Ground-state bootstrap of a double well coupled to three harmonic modes

On the whole of ℝ⁴, with ħ = 1, H = ½(p_x² + p_y² + p_z² + p_w²) + V and
  V = (x² − 1)² + 0.5(y − x²/4)² + (z − x)² + 0.5(w − x)².
Bound the ground energy E₀ on both sides.

Bounds, including derived ones, are rounded outwards (lower ones down, upper ones up). Widths, growth factors and percentages come from the printed numbers, and keep two significant digits.

Expanded, V = 1.03125x⁴ − 0.25x²y − 0.5x² − 2xz − xw + 0.5y² + z² + 0.5w² + 1. The ground state is invariant under (x, z, w) → (−x, −z, −w). The partial derivatives of V are
  V_x = 4.125x³ − 0.5xy − x − 2z − w
  V_y = −0.25x² + y
  V_z = −2x + 2z
  V_w = −x + w
Stationarity, ⟨[H, O]⟩ = 0, gives
  O = xp_x: ⟨p_x²⟩ = 4.125⟨x⁴⟩ − 0.5⟨x²y⟩ − ⟨x²⟩ − 2⟨xz⟩ − ⟨xw⟩
  O = yp_y: ⟨p_y²⟩ = −0.25⟨x²y⟩ + ⟨y²⟩
  O = zp_z: ⟨p_z²⟩ = −2⟨xz⟩ + 2⟨z²⟩
  O = wp_w: ⟨p_w²⟩ = −⟨xw⟩ + ⟨w²⟩
  O = p_y: −0.25⟨x²⟩ + ⟨y⟩ = 0
  O = xp_z − zp_x: −4.125⟨x³z⟩ + 0.5⟨xyz⟩ − 2⟨x²⟩ + 3⟨xz⟩ + 2⟨z²⟩ + ⟨zw⟩ = 0
So E₀ = ⟨ε⟩, with ε = 3.09375x⁴ − 0.625x²y − x² − 4xz − 2xw + y² + 2z² + w² + 1.

Every state has ⟨O†O⟩ ≥ 0, and the ground state also has ⟨O†[H, O]⟩ ≥ 0, as O cannot lower its energy. For O = ∂_x + W, with a polynomial W, these are ⟨P⟩ ≥ 0 and ⟨N⟩ ≥ 0, where
  P = xV_x + W² − W_x, N = ½V_xx − 2WV_x + 0.5|∇W|², and likewise in the other variables.

From below:
  O = ∂_x + 1.4x − 0.7z − 0.5w: P₁ = 4.125x⁴ − 0.5x²y + 0.96x² − 3.96xz − 2.4xw + 0.49z² + 0.7zw + 0.25w² − 1.4
  O = ∂_y + 0.9y − 0.2x²: P₂ = 0.04x⁴ − 0.61x²y + 1.81y² − 0.9
  O = ∂_z − 0.7x + 1.1z − 0.2w: P₃ = 0.49x² − 3.54xz + 0.28xw + 3.21z² − 0.44zw + 0.04w² − 1.1
  O = ∂_w − 0.5x − 0.2z + 0.8w: P₄ = 0.25x² + 0.2xz − 1.8xw + 0.04z² − 0.32zw + 1.64w² − 0.8
  ε − 0.5P₁ − 0.5P₂ − 0.5P₃ − 0.5P₄ = 1.01125x⁴ − 0.07x²y − 1.85x² − 0.35xz − 0.04xw + 0.095y² + 0.13z² + 0.03zw + 0.035w² + 3.1
This equals 1.98 + Σ vᵀGv, where the positive pivots of G's Gaussian elimination show that it is a sum of squares:
  v = (y, x², 1), G = [0.095, −0.035, 0; −0.035, 1.01125, −1.045; 0, −1.045, 1.12], pivots ≈ 0.095, 1.0, 0.026
  v = (w, z, x), G = [0.035, 0.015, −0.02; 0.015, 0.13, −0.175; −0.02, −0.175, 0.24], pivots ≈ 0.035, 0.12, 0.0044
Hence E₀ ≥ 1.98.

Give weight 1 to x and weight 2 to y, z, w and each momentum. Both conditions, for all O up to a total weight, and stationarity, for products of two such O, form a semidefinite program in the moments. Its least and greatest ⟨H⟩ bound E₀, and its duals are checked exactly. The width between the bounds is relative to the zero-point energy, E₀ − min V ≈ 2.89.

constraints | free moments | lower | upper | width | seconds
⟨V⟩ with position moments only | 10 | 0 | none | — | 0.009
weight 2, without ⟨O†[H, O]⟩ ≥ 0 | 8 | 2.19 | none | — | 0.01
weight 2 (10 operators) | 8 | 2.19 | 3.05 | 0.30 | 0.03
weight 3 (18 operators) | 24 | 2.844 | 3.05 | 0.071 | 0.05
weight 4 (54 operators) | 66 | 2.891443 | 2.89186 | 1.4×10⁻⁴ | 0.9
weight 5 (90 operators) | 176 | 2.8915052 | 2.89150871 | 1.2×10⁻⁶ | 10

Trial states give E₀ ≤ 3.17 (Hartree product) and E₀ ≤ 2.8915082 (20 oscillator states a variable). The bootstrap's upper bound passes the first at weight 2.

With constraints left out at weight 4, each bound's distance from the opposite end of the best interval, [2.8915052, 2.8915082], grows by the factor in brackets:

restriction | lower | upper
momenta appear in no product | 2.798 (×1400) | 3.05 (×450)
no product of two momenta | 2.8877 (×58) | 2.948 (×160)
⟨O†[H, O]⟩ ≥ 0 only to weight 3, stationarity kept | 2.862 (×450) | 3.05 (×450)
no O of weight 4 acts on y | 2.89051 (×15) | 2.904 (×35)
no O of weight 4 acts on w | 2.8904 (×17) | 2.8988 (×21)

The same constraints bound other means. The further columns are uncertified.

mean of | certified at weight 4 | a loose optimum at weight 2, without ⟨O†[H, O]⟩ ≥ 0 | Hartree product state
y | [0.13565, 0.13579] | 0.26 | 0.15
x² | [0.54261, 0.54315] | 1.027 | 0.59
y² | [0.52263, 0.52268] | 0.57 | 0.52
z² | [0.67500, 0.67568] | 1.12 | 0.72
w² | [0.78113, 0.78187] | 1.21 | 0.87
x²y² | [0.29216, 0.29247] | not fixed | 0.31
zw | [0.29917, 0.29987] | 0.73 | 0.37
y²w² | [0.41368, 0.41410] | not fixed | 0.45
x⁴ | [0.64444, 0.64529] | 1.054 | 0.71

The loose optimum has ⟨x⁴⟩/⟨x²⟩² = 1.00, as if |x| took a single value, while the true ratio is in [2.184, 2.192]. The variance of x is at least 0.542, so the dipole sum rule makes its polarizability at least 4 × 0.542² ≥ 1.175. A Gaussian with variances 0.2, 0.5, 0.35 and 0.5, centred at (0.62, 0.15, 0.62, 0.62), gives E₀ ≤ 3.205, above the best upper bound by 11% of the zero-point energy.